Lowest level of a quantum-well structure with 350 meV barriers

In this cross-section the outer rectangles reach to infinity. The inner columns are 6, 5 and 6 nm wide, and the inner rows, from the top, 4, 8 and 3 nm high.

  1    2    3   [4]   5
  6   [7]  [8]  [9] [10]
 11  [12]  13  [14]  15
 16  [17] [18] [19]  20
 21   22  [23]  24   25

Brackets mark the well material, with V = 0 and effective mass m = 0.067. Elsewhere V = 350 meV and m = 0.1. Bound the lowest level E of −∇·c∇ + V in the plane, where c = (38.1/m) meV·nm², and its binding energy below the continuum of the quantum wells. Where is the coarse lower bound's slack?

Bounds, including those on the binding energy, are rounded outwards (lower ones down, upper ones up). Gaps and binding energies come from the printed bounds.

In meV and nm, c = 568.7 in the well and 381.0 outside. Motion along any one column or row costs at least that line's one-dimensional lowest level ε.

line | well widths | ε ≥
column 1, 6, 11, 16, 21 | no well | 350
column 2, 7, 12, 17, 22 | 15 nm | 17.1
column 3, 8, 13, 18, 23 | 4 nm and unbounded | 0
column 4, 9, 14, 19, 24 | unbounded | 0
column 5, 10, 15, 20, 25 | 4 nm | 110
row 1, 2, 3, 4, 5 | 6 nm | 67.4
row 6, 7, 8, 9, 10 | unbounded | 0
row 11, 12, 13, 14, 15 | 6 nm and 6 nm | 66.8
row 16, 17, 18, 19, 20 | 17 nm | 13.8
row 21, 22, 23, 24, 25 | 5 nm | 84.8

The outermost lines put the continuum's edge between 67.402 and 67.403. With ε as the potential along the other axis, and the smaller c throughout, the adiabatic bound is E ≥ 12.3 by columns and 41.4 by rows. Hard walls around a 6 nm strip give E ≤ 568.7×π²/36 ≤ 156.0, too high to show binding.

Hersch's method gives each shared border its own number p, and adds p∫ψ² over that border to the energy on one side and −p∫ψ² on the other, which changes nothing in total. Each rectangle then separates into intervals with these Robin coefficients at their ends (c∂ψ/∂n + pψ = 0), and E is at least the lowest rectangle's level. The table gives each interval's two coefficients and its ground state, with rounded constants and coordinates measured within the rectangle, and adds up the exact levels, each rounded down.

rectangle | x ends: ground state | y ends: ground state | level ≥
1 | (open, −290): exp(0.761x) | (−160, open): exp(−0.420y) | 350 − 220.8 − 67.2 = 62.0
2 | (290, 70): sin(0.294x + 0.37) | (−350, open): exp(−0.919y) | 350 + 32.8 − 321.6 = 61.2
3 | (−70, −280): cosh(0.736x − 0.25) | (−180, open): exp(−0.472y) | 350 − 206.7 − 85.1 = 58.2
4 | (280, 280): sin(0.328x + 0.59) | (−60, open): exp(−0.106y) | 61.1 − 6.4 = 54.7
5 | (−280, open): exp(−0.735x) | (−180, open): exp(−0.472y) | 350 − 205.8 − 85.1 = 59.1
6 | (open, −330): exp(0.866x) | (−50, 160): sin(0.111(4−y) + 0.26) | 350 − 285.9 + 4.6 = 68.7
7 | (330, −80): sinh(0.0669x + 0.12) | (40, 350): sin(0.325(4−y) + 0.49) | −2.6 + 59.9 = 57.3
8 | (80, −100): cosh(0.183x + 1.0) | (190, 180): cos(0.364y − 0.74) | −19.2 + 75.4 = 56.2
9 | (100, 110): cos(0.227x − 0.66) | (50, 60): cos(0.213y − 0.39) | 29.3 + 25.7 = 55.0
10 | (−110, open): exp(−0.193x) | (200, 180): cos(0.368y − 0.76) | −21.3 + 77.0 = 55.7
11 | (open, −340): exp(0.892x) | (90, 50): cos(0.188y − 0.90) | 350 − 303.5 + 13.5 = 60.0
12 | (340, 220): sin(0.324x + 0.50) | (20, −40): cosh(0.0869y + 0.43) | 59.8 − 4.3 = 55.5
13 | (−220, −270): cosh(0.719x − 1.1) | (−180, −190): cosh(0.507y − 1.7) | 350 − 196.8 − 98.1 = 55.1
14 | (270, 260): cos(0.322x − 0.97) | (90, −50): sinh(0.0658y + 0.44) | 58.9 − 2.5 = 56.4
15 | (−260, open): exp(−0.682x) | (−130, −200): cosh(0.526y − 0.77) | 350 − 177.5 − 105.5 = 67.0
16 | (open, −330): exp(0.866x) | (330, −90): sin(0.0574y + 0.066) | 350 − 285.9 + 1.2 = 65.3
17 | (330, −20): sin(0.180x + 0.30) | (190, −20): cos(0.259y − 0.91) | 18.3 + 38.1 = 56.4
18 | (20, −80): cosh(0.177x + 0.20) | (80, 180): cos(0.363y − 0.37) | −17.8 + 74.7 = 56.9
19 | (80, 390): sin(0.276(6−x) + 0.38) | (270, −90): sin(0.152y + 0.31) | 43.4 + 13.0 = 56.4
20 | (−390, open): exp(−1.02x) | (320, 130): sin(0.528y + 0.56) | 350 − 399.3 + 106.1 = 56.8
21 | (open, −50): exp(0.131x) | (open, −330): exp(0.866y) | 350 − 6.6 − 285.9 = 57.5
22 | (50, −270): cosh(0.709x + 0.19) | (open, −190): exp(0.499y) | 350 − 191.5 − 94.8 = 63.7
23 | (270, 190): cos(0.343x − 0.94) | (open, −80): exp(0.141y) | 67.0 − 11.3 = 55.7
24 | (−190, 70): cosh(0.500(6−x) + 0.39) | (open, −270): exp(0.709y) | 350 − 95.2 − 191.4 = 63.4
25 | (−70, open): exp(−0.184x) | (open, −320): exp(0.840y) | 350 − 12.9 − 268.8 = 68.3

Hence E ≥ 54.7, set by rectangle 4. Subdividing tightens this. Each row below uses the optimal p on its grid for the lower bound, and Rayleigh–Ritz with piecewise biquadratic functions for the upper one. Those end in exponential tails.

parts per inner side | per open side | numbers p | lower | upper | gap/binding | time
1 | 1 | 40 | 55.83 | 65.89 | 125% | 10 ms
2 | 2 | 180 | 58.14 | 59.88 | 22% | 30 ms
4 | 4 | 760 | 58.99 | 59.42 | 5.4% | 0.1 s
8 | 8 | 3120 | 59.26 | 59.38 | 1.5% | 0.4 s
16 | 17 | 13284 | 59.340 | 59.369 | 0.36% | 2.6 s

It binds by 8.033 to 8.063 meV (the table divides by the first), where the adiabatic bound allows 26.1 and the certificate 12.8.

With undivided rectangles, the best p makes all 25 levels equal, and their Lagrange multipliers act as probabilities. On the best trial state the 25 inequalities have a total slack of 59.369 − 55.83 ≈ 3.5. The shares, uncertified, are:

rectangle | multiplier | trial probability | slack
9 | 25.0% | 28.5% | 5.1%
4 | 27.6% | 27.6% | 5.4%
14 | 21.4% | 22.2% | 4.7%
8 | 7.0% | 5.9% | 6.4%
10 | 7.3% | 5.3% | 8.7%
13 | 1.3% | 1.5% | 11.6%
3 | 1.3% | 1.5% | 17.5%
12 | 1.9% | 1.5% | 1.5%
5 | 1.3% | 1.4% | 17.9%
19 | 1.4% | 1.2% | 1.3%
15 | 1.1% | 1.2% | 13.6%
7 | 1.3% | 1.0% | 1.3%
18 | 0.7% | 0.5% | 1.1%
23 | 0.8% | 0.3% | 0.5%
24 | 0.1% | 0.1% | 1.5%
22 | <0.1% | <0.1% | 0.5%
the other nine together | 0.5% | 0.3% | 1.4%